Six quantum particles joined as a network of 10 bonds: bounds from springs

Six distinguishable particles of mass 1 move in the three-dimensional continuum at zero total momentum. They are bonded along 12, 13, 15, 16, 23, 25, 26, 34, 36, 45, and H = Σpᵢ²/2mᵢ + Σ_bonds v(r), with ħ = 1. Bound the ground-state energy E for v = √r and v = r.

Bounds are rounded outwards (lower ones down, upper ones up), and the constants in their formulas in the safe direction. Percentages come from the printed numbers.

If the kinetic energy is at least Σap², with each p conjugate to its bond, then E is at least the sum of the lowest levels e(a) of ap² + v. The naive split divides each particle's 1/2m equally among its bonds. Any springs kr²/2 on the bonds give a split that wastes nothing: if their ground state has ⟨r²⟩ = (3/2)D on a bond, then a = kD²/2 and p = Σₗ⟨rₗ·r⟩pₗ/⟨r²⟩ (optimized Hall–Post). In the tables D, a and e are rounded down in turn, and sums count each bond of a row. For k = 1 the normal modes' z = ω² solve (z − 3)(z − 5)(z³ − 12z² + 44z − 46) = 0, and are 1.79, 3, 4.54, 5, 5.68, so Σω = ΣD ≈ 9.82.
bonds | naive a | D | a
12 | 1/8 + 1/8 = 1/4 | 0.894427 | 0.399999
13, 23 | 1/8 + 1/8 = 1/4 | 0.914130 | 0.417816
15, 25 | 1/8 + 1/6 = 7/24 | 0.990614 | 0.490658
16, 26 | 1/8 + 1/6 = 7/24 | 0.960967 | 0.461728
34 | 1/8 + 1/4 = 3/8 | 1.101532 | 0.606686
36 | 1/8 + 1/6 = 7/24 | 0.965753 | 0.466339
45 | 1/4 + 1/6 = 5/12 | 1.124065 | 0.631761

For v = √r, scaling gives e(a) ≥ 1.83339 a^(1/5). The best springs obey k ∝ 1/D^(3/4), solved by iteration (0.06 s) and rounded.
bond | naive e | e at k = 1 | tuned k | D | a | e
12 | 1.389 | 1.52639 | 1 | 0.91003 | 0.41407 | 1.53698
13 (×2) | 1.389 | 1.53975 | 0.98 | 0.93656 | 0.42980 | 1.54848
15 (×2) | 1.432 | 1.59004 | 0.91 | 1.03808 | 0.49031 | 1.58982
16 (×2) | 1.432 | 1.57084 | 0.94 | 0.98824 | 0.45901 | 1.56898
34 | 1.506 | 1.65900 | 0.81 | 1.20760 | 0.59061 | 1.65011
36 | 1.432 | 1.57396 | 0.93 | 0.99804 | 0.46317 | 1.57182
45 | 1.538 | 1.67249 | 0.79 | 1.24305 | 0.61034 | 1.66099
Summing over bonds gives E ≥ 14.371 (naive), 15.83310 (k = 1) and 15.83446 (tuned k). Parabolas α + 0.227 kr²/2 that touch v lie above it, so envelope theory gives Σα + (3/2)Σω ≤ 10.050 + 14.072 × √0.227, and E ≤ 16.755. A Gaussian with variances sD has ⟨H⟩ ≤ 3.5180/s + 12.408 s^(1/4), so E ≤ 15.906 at s = 1.11. Write it as exp(−ρ²/4s). Any function of this hyperradius ρ sees at most −0.93814∇² + 6.3851 √ρ in 15 dimensions, the operator that reproduces those terms, so E ≤ 15.888. A sum of 50 Gaussians reaches 15.866 (14 s).
Thus 15.83446 ≤ E ≤ 15.866. Relative to the best upper bound, the three splits fall short by 9.4%, 0.21% and 0.20%, and the envelope misses by 5.6%. Tuning the springs closes 4% of the gap left at k = 1.

For v = r, scaling gives e(a) ≥ 2.3381 a^(1/3). The best springs obey k ∝ 1/√D, solved by iteration (0.05 s) and rounded.
bond | naive e | e at k = 1 | tuned k | D | a | e
12 | 1.472 | 1.72272 | 1 | 0.904431 | 0.408997 | 1.73554
13 (×2) | 1.472 | 1.74793 | 0.99 | 0.927379 | 0.425715 | 1.75887
15 (×2) | 1.550 | 1.84412 | 0.94 | 1.020655 | 0.489616 | 1.84281
16 (×2) | 1.550 | 1.80714 | 0.96 | 0.978226 | 0.459324 | 1.80399
34 | 1.686 | 1.97932 | 0.88 | 1.164258 | 0.596418 | 1.96809
36 | 1.550 | 1.81313 | 0.96 | 0.984756 | 0.465477 | 1.81201
45 | 1.746 | 2.00622 | 0.87 | 1.193827 | 0.619971 | 1.99367
Summing over bonds gives E ≥ 15.598 (naive), 18.31977 (k = 1) and 18.32065 (tuned k). Parabolas α + 0.816 kr²/2 that touch v lie above it, so envelope theory gives Σα + (3/2)Σω ≤ 6.470 + 14.320 × √0.816, and E ≤ 19.406. A Gaussian with variances sD has ⟨H⟩ ≤ 3.5799/s + 16.021 √s, so E ≤ 18.374 at s = 0.585. Functions of its hyperradius see at most −0.95464∇² + 4.2061 ρ in 15 dimensions, so E ≤ 18.360. A sum of 50 Gaussians reaches 18.344 (15 s).
Thus 18.32065 ≤ E ≤ 18.344. Relative to the best upper bound, the three splits fall short by 15%, 0.13% and 0.13%, and the envelope misses by 5.8%. Tuning the springs closes 4% of the gap left at k = 1.